The least nuclear charge that holds five bosons, one of charge −1, one of charge −2 and three of charge −4

In the continuum, bosons of unit mass, one of charge −1, one of charge −2 and three of charge −4, surround a fixed charge Z: H = Σ (pᵢ²/2 − Zqᵢ/rᵢ) + Σ qᵢqⱼ/rᵢⱼ, with qᵢ their charges' magnitudes. Bound Z*, the infimum of the Z at which the bottom E of its spectrum is an eigenvalue.

Bounds are rounded outwards (lower ones down, upper ones up). Gaps come from the printed bounds.

1. Lieb's argument. Let ψ be a normalizable ground state, and take the inner product of (H − E)ψ = 0 with rᵢψ, the weight being cut off far away if need be. The Hamiltonian without particle i is at least E, and the kinetic term is positive, as rp² + p²r > 0 by Hardy's inequality. So Σⱼ qᵢqⱼ⟨rᵢ/rᵢⱼ⟩ < Zqᵢ. Summed over any group, with rᵢ + rⱼ ≥ rᵢⱼ, this gives (Σq)² − Σq² < 2ZΣq. Taking in more and more of the particles:
Charge −4: Z > (12² − 3·16)/24 = 4
Charges −2 and −4: Z > (14² − (4 + 3·16))/28 = 36/7 ≥ 5.14
All particles: Z > (15² − (1 + 4 + 3·16))/30 = 86/15 ≥ 5.73

2. Adding the last particle. Multiply a lowest state of the others by e^(−ζr), whose normalized density has a potential nowhere above ζ. Symmetry needn't be imposed, as the lowest energy is always bosonic. The energy changes by at most ζ²/2 − (Z − 14)ζ for a charge −1, ζ²/2 − 2(Z − 13)ζ for a charge −2 and ζ²/2 − 4(Z − 11)ζ for a charge −4. For Z > 14 each can be negative, so E lies below every threshold, and is an eigenvalue by the HVZ theorem.

Result: 5.73 ≤ Z* ≤ 14. Relative to the charge that makes it neutral, 15, the gaps are 66.7% (charge −4), 59.1% (charges −2 and −4) and 55.1% (all particles).

At Z = 16, the best ζ in step 2 shows that removal costs I ≥ 2²/2 for a charge −1, 6²/2 for a charge −2 and 20²/2 for a charge −4. The Hamiltonian without particle i is then at least E + Iᵢ, and step 1 sharpens to Σ Iᵢ⟨rᵢ⟩ < ZΣq − Σ qᵢqⱼ, over pairs. That gives 2⟨r⟩₁ + 18⟨r⟩₂ + 600⟨r⟩₄ < 16·15 − 86 = 154, where the subscript is q. So the mean radii are below 77, 8.56 and 0.257.

Second case. Bosons of unit mass, one of charge −1, one of charge −2 and four of charge −4, surround a fixed charge Z: H = Σ (pᵢ²/2 − Zqᵢ/rᵢ) + Σ qᵢqⱼ/rᵢⱼ, with qᵢ their charges' magnitudes.

1. Lieb's argument.
Charge −4: Z > (16² − 4·16)/32 = 6
Charges −2 and −4: Z > (18² − (4 + 4·16))/36 = 64/9 ≥ 7.11
All particles: Z > (19² − (1 + 4 + 4·16))/38 = 146/19 ≥ 7.68

2. Adding the last particle. The energy changes by at most ζ²/2 − (Z − 18)ζ for a charge −1, ζ²/2 − 2(Z − 17)ζ for a charge −2 and ζ²/2 − 4(Z − 15)ζ for a charge −4. For Z > 18 each can be negative, so E lies below every threshold, and is an eigenvalue by the HVZ theorem.

Result: 7.68 ≤ Z* ≤ 18. Relative to the charge that makes it neutral, 19, the gaps are 63.2% (charge −4), 57.3% (charges −2 and −4) and 54.3% (all particles).

At Z = 20, the best ζ in step 2 shows that removal costs I ≥ 2²/2 for a charge −1, 6²/2 for a charge −2 and 20²/2 for a charge −4. That gives 2⟨r⟩₁ + 18⟨r⟩₂ + 800⟨r⟩₄ < 20·19 − 146 = 234, where the subscript is q. So the mean radii are below 117, 13 and 0.293.

Third case. Bosons of unit mass, two of charge −1, one of charge −2 and two of charge −4, surround a fixed charge Z: H = Σ (pᵢ²/2 − Zqᵢ/rᵢ) + Σ qᵢqⱼ/rᵢⱼ, with qᵢ their charges' magnitudes.

1. Lieb's argument.
Charge −4: Z > (8² − 2·16)/16 = 2
Charges −2 and −4: Z > (10² − (4 + 2·16))/20 = 3.2
All particles: Z > (12² − (2 + 4 + 2·16))/24 = 53/12 ≥ 4.41

2. Adding the last particle. The energy changes by at most ζ²/2 − (Z − 11)ζ for a charge −1, ζ²/2 − 2(Z − 10)ζ for a charge −2 and ζ²/2 − 4(Z − 8)ζ for a charge −4. For Z > 11 each can be negative, so E lies below every threshold, and is an eigenvalue by the HVZ theorem.

Result: 4.41 ≤ Z* ≤ 11. Relative to the charge that makes it neutral, 12, the gaps are 75.0% (charge −4), 65.0% (charges −2 and −4) and 54.9% (all particles).

At Z = 13, the best ζ in step 2 shows that removal costs I ≥ 2²/2 for a charge −1, 6²/2 for a charge −2 and 20²/2 for a charge −4. That gives 4⟨r⟩₁ + 18⟨r⟩₂ + 400⟨r⟩₄ < 13·12 − 53 = 103, where the subscript is q. So the mean radii are below 25.8, 5.73 and 0.258.